Choosing moments to bound the energy of a 14-site piece of the square lattice in the attractive Hubbard model

The sites, with one orbital each, lie on a square grid:

             1   2   3
     4   5   6   7   8   9
10  11  12          13  14

The 17 nearest-neighbour bonds are 1–2–3, 4–5–6–7–8–9, 10–11–12, 13–14, 1–6, 2–7, 3–8, 4–11, 5–12, 8–13 and 9–14. The Hamiltonian is H = −Σ tᵢⱼhᵢⱼ + U Σ nᵢ↑nᵢ↓, where hᵢⱼ = Σσ (c†ᵢσ cⱼσ + h.c.) hops along a bond. The hopping tᵢⱼ is 0.3 on 7–8, and 1 on the other bonds, with U = −2.

E₀ is the lowest energy of this finite lattice model with 13 electrons. Which of nine families of constraints raise a lower bound on it most?

Bounds are rounded outwards (lower ones down, upper ones up). Unless stated otherwise, gaps and percentages come from the printed numbers.

The one-electron levels are ±2.484, ±2.209, ±1.893, ±1.056, ±0.573, ±0.095 and 0 (twice), so 13 free electrons leave an open shell, with one in the two orbitals at 0, at a total of −16.62. With the interaction, the best determinant found gives E₀ ≤ −23.361, and a matrix-product state of bond dimension 200 gives E₀ ≤ −24.013. Their difference, 0.652, serves as the correlation energy.

A ground state chosen with total Sᶻ = ½ makes the matrix ⟨A†B⟩ positive semidefinite for A, B in any list of operators, and has ⟨A†(Σnᵢ − 13)⟩ = ⟨A†(Sᶻ − ½)⟩ = 0, so the least ⟨H⟩ under these conditions is a lower bound. The first list has 1, cᵢσ, nᵢ, nᵢ↑nᵢ↓, cᵢ↑cᵢ↓, the spins Sᵢ and their adjoints. Averaging over the four permutations of the sites that preserve H leaves 914 unknown moments, and the bound is −28.624, which up to rounding is the free value plus U for six pairs. No state has the optimal moments found. They make site 11 empty, single and double with probabilities p₀ = 0.500, p₁ = 0.000 and p₂ = 0.500, for which Cauchy–Schwarz limits √(⟨h₄,₁₁⟩² + ⟨h₁₀,₁₁⟩² + ⟨h₁₁,₁₂⟩²) to √(8p₁)(√p₀ + √p₂) = 0.00, yet they have √(0.792² + 1.620² + 0.792²) = 1.97.

At site 2 the equations of motion are
  [c₂↑, H] = −c₁↑ − c₃↑ − c₇↑ − 2n₂↓c₂↑,
  [n₂↓c₂↑, H] = −2n₂↓c₂↑ − (n₂↓c₁↑ − S⁻₂c₁↓ + c†₁↓c₂↑c₂↓) − (n₂↓c₃↑ − S⁻₂c₃↓ + c†₃↓c₂↑c₂↓) − (n₂↓c₇↑ − S⁻₂c₇↓ + c†₇↓c₂↑c₂↓).
They suggest some of these nine candidates, each taken together with adjoints, spin-rotated images and i ↔ j:
- Hubbard operators: nᵢ↓cᵢ↑ on the 14 sites
- hops: Σσ c†ᵢσ cⱼσ on the 17 bonds
- singlet pairs: cᵢ↑cⱼ↓ − cᵢ↓cⱼ↑ on the 17 bonds
- charge-dressed electrons: nᵢcⱼ↑ on the 17 bonds
- pair-dressed holes: c†ⱼ↓cᵢ↑cᵢ↓ on the 17 bonds
- spin-3/2 operators: S⁺ᵢcⱼ↓ on the 17 bonds
- spin twists: Sᵢ×Sⱼ on the 17 bonds
- distant pair dressings: c†ₖ↓cᵢ↑cᵢ↓ on the 20 pairs i, k two bonds apart
- three-site density matrices: ρ ⪰ 0 on the 28 connected triples

Each round tries every candidate left. The table gives the share of the remaining gap that it closes, and the best is kept. A row ends when its family is kept, and too large means over 3500 moments. Nothing tried in round 3 reaches 2%, so we stop there. Figures for sets whose bounds aren't printed use unrounded values.

candidate | round 1 | round 2 | round 3
Hubbard operators | 75%
hops | 22% | 0% | too large
singlet pairs | 0% | 0% | <0.1%
charge-dressed electrons | 0% | 15% | too large
pair-dressed holes | 0% | 9% | too large
spin-3/2 operators | 0.1% | too large | too large
spin twists | 0% | 0% | too large
distant pair dressings | 0% | 21%
three-site density matrices | too large | too large | too large

round | added | moments | largest block | seconds for the kept set | E₀ ≥ | gap/correlation energy
1 | Hubbard operators | 1318 | 35 | 1.3 | −25.172 | 178%
2 | distant pair dressings | 3340 | 54 | 11 | −24.933 | 141%

The distant pair dressings work together with the Hubbard operators: they raise the bound by under 0.001 in round 1, but by 0.239 in round 2. Once the Hubbard operators are in, the gain from hops falls from 1.006 to under 0.001.

Here are some uncertified moments of the optima found, beside the symmetry-averaged trial state's.

moment | round 1 | round 2 | trial state
⟨n₁⟩ | 0.885 | 0.877 | 0.551
⟨n₂⟩ | 0.972 | 0.979 | 1.031
⟨n₃⟩ | 0.973 | 0.971 | 0.935
⟨n₄⟩ | 0.857 | 0.859 | 1.387
⟨n₅⟩ | 0.994 | 0.992 | 0.927
⟨n₁↑n₁↓⟩ | 0.341 | 0.331 | 0.124
⟨n₂↑n₂↓⟩ | 0.333 | 0.331 | 0.308
⟨n₃↑n₃↓⟩ | 0.349 | 0.333 | 0.283
⟨n₄↑n₄↓⟩ | 0.336 | 0.334 | 0.565
⟨n₅↑n₅↓⟩ | 0.336 | 0.327 | 0.271
⟨h₁₂⟩ | 0.963 | 0.976 | 1.019
⟨h₁₆⟩ | 0.914 | 0.884 | 0.887
⟨h₂₃⟩ | 1.084 | 1.083 | 1.086
⟨h₂₇⟩ | 0.796 | 0.766 | 0.725
⟨h₃₈⟩ | 1.143 | 1.164 | 1.240

The mean occupations per one-electron orbital, each rounded on its own, are:

level | round 1 | round 2 | trial state
−2.484 | 1.986 | 1.976 | 1.961
−2.209 | 1.973 | 1.968 | 1.958
−1.893 | 1.962 | 1.950 | 1.942
−1.056 | 1.883 | 1.896 | 1.924
−0.573 | 1.669 | 1.685 | 1.858
−0.095 | 0.992 | 1.019 | 0.738
0.000 | 0.772 | 0.767 | 0.986
0.095 | 0.648 | 0.625 | 0.330
0.573 | 0.208 | 0.197 | 0.131
1.056 | 0.086 | 0.078 | 0.070
1.893 | 0.028 | 0.033 | 0.043
2.209 | 0.012 | 0.022 | 0.043
2.484 | 0.009 | 0.017 | 0.031

With the multipliers checked in interval arithmetic, the families kept give −24.933 ≤ E₀ ≤ −24.013.